Hydrogen near a hard hyperbolic hollow

Let r₁ and r₂ be the distances from z = −3 and z = 3 on the axis. An electron is kept to r₁ − r₂ > 1.5, with ψ = 0 on the boundary and H = −½∇² − 1/r₂, in atomic units. Enclose E, the lowest level with L_z = 0, in the 3D continuum.

Bounds are rounded outwards (lower ones down, upper ones up), as are the least and greatest ratios before they are added. Gaps come from the printed numbers.

Removing the wall gives E ≥ −1/2. The ball of radius 2.25 about the nucleus fits inside, so a local-energy bound in it gives E ≤ −0.2531.

With ξ, η = (r₁ ± r₂)/6 and ψ = f(ξ)g(η), 2r₁r₂(H − ε)ψ/ψ = α(ξ) + β(η), where
  αf = (1 − ξ²)f″ − 2ξf′ − (18εξ² + 6ξ)f,
  βg = (η² − 1)g″ + 2ηg′ + (18εη² − 6η)g.
For positive f and g that vanish at the wall, min α + min β ≥ 0 proves E ≥ ε, and max α + max β ≤ 0 proves E ≤ ε, since (H − ε)ψ/ψ then has one sign (Barta). Write ε = −p²/18. Put t = (ξ − 1)/(ξ + 1) in f and η = 1 − 0.75t in g, with derivatives in t from now on. The form f = e^(−pξ)(ξ + 1)^σ u(t), with σ = 3/p − 1, keeps α bounded. When a quotient's numerator and denominator are expanded in t^j(1 − t)^(n − j), it is a weighted mean of the ratios of their coefficients.

At p = 2.93:
  85849αu = −(85849t − 171698t² + 85849t³)u″ − (85849 − 1173746.28t + 81747t²)u′ + (722935.2201 − 49t)u,
  u = 1,
  α = (722935.2201 − 49t)/85849,
  with ratios 722935.2201/85849 ≈ 8.421, 722886.2201/85849 ≈ 8.420.
  12βg = −(32t − 12t²)g″ − (32 − 24t)g′ − (175.0188 − 208.5282t + 57.948075t²)g, and a finite β needs g″(1) = −(2/5)g′(1),
  g = (1 − t)(59 − 78t + 68t² − 34t³ + 11t⁴ − t⁵) = 59 − 137t + 146t² − 102t³ + 45t⁴ − 12t⁵ + t⁶,
  β = (−5942.1092 + 8362.6302t − 9289.414425t² + 9218.50665t³ − 7987.6347t⁴ + 3935.06355t⁵ − 845.957025t⁶ + 57.948075t⁷)/[12(59 − 78t + 68t² − 34t³ + 11t⁴ − t⁵)],
  with ratios −5942.1092/708 ≈ −8.393, −33232.1342/4020 ≈ −8.267, −83897.926425/10068 ≈ −8.333, −119762.934475/14412 ≈ −8.310, −104728.97035/12720 ≈ −8.233, −56955.7851/6924 ≈ −8.226, −17930.76275/2160 ≈ −8.301, −2490.966875/300 ≈ −8.303.
Since 8.42 − 8.40 > 0, E ≥ −0.4770.

At p = 2.89:
  83521αu = −(83521t − 167042t² + 83521t³)u″ − (83521 − 1126186.76t + 77163t²)u′ + (676022.1241 − 121t)u,
  u = 1,
  α = (676022.1241 − 121t)/83521,
  with ratios 676022.1241/83521 ≈ 8.094, 675901.1241/83521 ≈ 8.093.
  12βg = −(32t − 12t²)g″ − (32 − 24t)g′ − (172.2252 − 204.3378t + 56.376675t²)g,
  g = (1 − t)(71 − 95t + 85t² − 45t³ + 16t⁴ − 2t⁵) = 71 − 166t + 180t² − 130t³ + 61t⁴ − 18t⁵ + 2t⁶,
  β = (−6915.9892 + 9157.3778t − 9365.976925t² + 9210.631125t³ − 8966.821575t⁴ + 5142.805575t⁵ − 1310.7024t⁶ + 112.75335t⁷)/[12(71 − 95t + 85t² − 45t³ + 16t⁴ − 2t⁵)],
  with ratios −6915.9892/852 ≈ −8.117, −39254.5466/4824 ≈ −8.137, −99657.483325/12072 ≈ −8.255, −142318.2085/17280 ≈ −8.236, −124696.132325/15252 ≈ −8.176, −68028.74785/8304 ≈ −8.192, −21380.5737/2592 ≈ −8.249, −2935.92225/360 ≈ −8.155.
Since 8.10 − 8.11 < 0, E ≤ −0.4640.

Polynomials fitted to flatten α and β do better, and are checked exactly. Numerical solutions guide the fits and each ε. The ranges are taken at ε ≈ E, and gaps are relative to the free level's binding 1/2. Degree 2 was dropped as too coarse.
degree | range of α | range of β | lower | upper | relative gap | seconds
3 | 3.9e-8 | 1.8 | −0.62 | −0.39 | 0.46 | 0.2
4 | 2.6e-9 | 0.77 | −0.519 | −0.442 | 0.15 | 0.1
6 | 1.7e-11 | 0.014 | −0.4702 | −0.4688 | 0.0028 | 0.1
8 | 1.8e-13 | 1.6e-4 | −0.469440 | −0.469424 | 3.2e-5 | 0.1
11 | 1.3e-14 | 2.3e-7 | −0.469432000 | −0.469431978 | 4.4e-8 | 0.2
α and β approach the separation constants 8.231 and −8.231 (uncertified).

Scaling the wall and both foci together:
nucleus's z | lower | upper
2.1 | −0.40663 | −0.40662
2.7 | −0.45557 | −0.45556
3 | −0.46944 | −0.46943
4.2 | −0.49326 | −0.49325